Replacing an exponential by a rational function for a Yukawa well in four dimensions

(a) A particle in four dimensions has H = −∇² + V with V = −60e^(−r)/r (ħ²/2m = 1). E₀ is its lowest energy. Enclose E₀ using only rational arithmetic for the lower bound.
(b) E₀ is its lowest energy with angular momentum ℓ = 2. The rest is as in (a).
(c) E₀ is its lowest energy with angular momentum ℓ = 3. The rest is as in (a).

Bounds are rounded outwards (lower ones down, upper ones up). Gaps and percentages come from the rounded numbers as printed.

(a) The ground state has no node, so work among radial states. Here ∇²ψ = ψ″ + 3ψ′/r, with weight r³.

For real W(r), integrating ‖ψ′ + Wψ‖² by parts gives H = A†A + U, with A = d/dr + W and U = V + div W − W², where div W = W′ + 3W/r (it is enough to treat ψ that vanish near r = 0). As A†A ≥ 0, E₀ ≥ inf U, and a number lies under U if the difference can be written with no negative term. Cutting the series of e^r makes the well deeper, so V may be replaced by a rational function under it.

With V ≥ −60/(r + r²) and W = (223r + 240)/(12(r + 1)),
  div W − W² = −(49729r³ + 99012r² + 41136r − 8640)/(144r(r + 1)²)
  (r + 1)²(U + 1037/3) = 47r²/144 + 15r/4 ≥ 0
so E₀ ≥ −1037/3 > −345.667.

With V ≥ −60/(r + r² + r³/2) and W = 2(59r + 60)/(3(r² + 2r + 2)),
  div W − W² = −4(3304r³ + 6459r² + 2532r − 540)/(9r(r² + 2r + 2)²)
  (r² + 2r + 2)²(U + 344) = 344r⁴ + 1376r³ + 11552r²/9 − 716r/3 + 32/3 = (r − 1/12)²(344r² + 4300r/3 + 27361/18) + 85r/18 + 287/2592 ≥ 0
so E₀ ≥ −344.

Upper bound. With the true V, ψ = e^(−ar) has ⟨H⟩ = a² − 40a(2a/(2a + 1))³, least near a = 19.9. For a = 20, E₀ ≤ 400 − 800(40/41)³ < −342.879.

So −344.000 ≤ E₀ ≤ −342.879, a gap of 0.28% of the kinetic energy (397). Numerically (uncertified) E₀ ≈ −342.8855. On the same scale the lower bounds −345.667 and −344.000 miss it by 0.70% and 0.28%, and the upper by 0.0016%.

(b) Writing ψ = r²Yf(r), with Y a spherical harmonic, makes f a radial function in 8 dimensions, with ∇²f = f″ + 7f′/r and weight r⁷.

For real W(r), integrating ‖f′ + Wf‖² by parts gives H = A†A + U, with A = d/dr + W and U = V + div W − W², where div W = W′ + 7W/r (it is enough to treat f that vanish near r = 0).

With V ≥ −60/(r + r²) and W = (5r + 9)/(r + 1),
  div W − W² = −(25r³ + 55r² − 13r − 63)/(r(r + 1)²)
  r(r + 1)²(U + 67/2) = 17r³/2 + 12r² − 27r/2 + 3 = (r − 1/3)²(17r/2 + 17/3) + 12(r − 4/9)² ≥ 0
so E₀ ≥ −67/2 = −33.5.

With V ≥ −60/(r + r² + r³/2) and W = (20r + 37)/(4(r + 1)),
  div W − W² = −(400r³ + 920r² − 159r − 1036)/(16r(r + 1)²)
  r(r + 1)²(r² + 2r + 2)(U + 83/3) = 8r⁵/3 + 19r⁴/6 + 1853r³/48 + 125r²/8 − 847r/24 + 19/2 = r(r − 1/2)²(8r²/3 + 35r/6 + 2101/48) + (927/16)(r − 2/5)² + 37r/320 + 23/100 ≥ 0
so E₀ ≥ −83/3 > −27.667.

Upper bound. With the true V, f = e^(−ar) has ⟨H⟩ = a² − (120a/7)(2a/(2a + 1))⁷, least near a = 7.90. For a = 8, E₀ ≤ 64 − (960/7)(16/17)⁷ < −25.716.

So −27.667 ≤ E₀ ≤ −25.716, a gap of 3.1% of the kinetic energy (62.3). Numerically (uncertified) E₀ ≈ −25.7663. On the same scale the lower bounds −33.500 and −27.667 miss it by 12% and 3.1%, and the upper by 0.081%.

(c) Writing ψ = r³Yf(r), with Y a spherical harmonic, makes f a radial function in 10 dimensions, with ∇²f = f″ + 9f′/r and weight r⁹.

For real W(r), integrating ‖f′ + Wf‖² by parts gives H = A†A + U, with A = d/dr + W and U = V + div W − W², where div W = W′ + 9W/r (it is enough to treat f that vanish near r = 0).

With V ≥ −60/(r + r²) and W = (3r + 7)/(r + 1),
  div W − W² = −(9r³ + 15r² − 37r − 63)/(r(r + 1)²)
  r(r + 1)²(U + 12) = 3r³ + 9r² − 11r + 3 = (r − 1/2)²(3r + 12) + r/4 ≥ 0
so E₀ ≥ −12.

With V ≥ −60/(r + r² + r³/2) and W = 2(r + 4)/(r + 1),
  div W − W² = −2(2r³ + 7r² − 10r − 36)/(r(r + 1)²)
  r(r + 1)²(r² + 2r + 2)(U + 29/5) = 9r⁵/5 + 6r⁴/5 + 123r³/5 − 6r²/5 − 222r/5 + 24 = (r − 2/3)²(9r³/5 + 18r²/5 + 143r/5 + 58/3) + 16(r − 47/48)² + 29/432 ≥ 0
so E₀ ≥ −29/5 = −5.8.

Upper bound. With the true V, f = e^(−ar) has ⟨H⟩ = a² − (40a/3)(2a/(2a + 1))⁹, least near a = 5.23. For a = 5, E₀ ≤ 25 − (200/3)(10/11)⁹ < −3.27.

So −5.80 ≤ E₀ ≤ −3.27, a gap of 9.4% of the kinetic energy (27.0). Numerically (uncertified) E₀ ≈ −3.438. On the same scale the lower bounds −12.00 and −5.80 miss it by 32% and 8.7%, and the upper by 0.62%.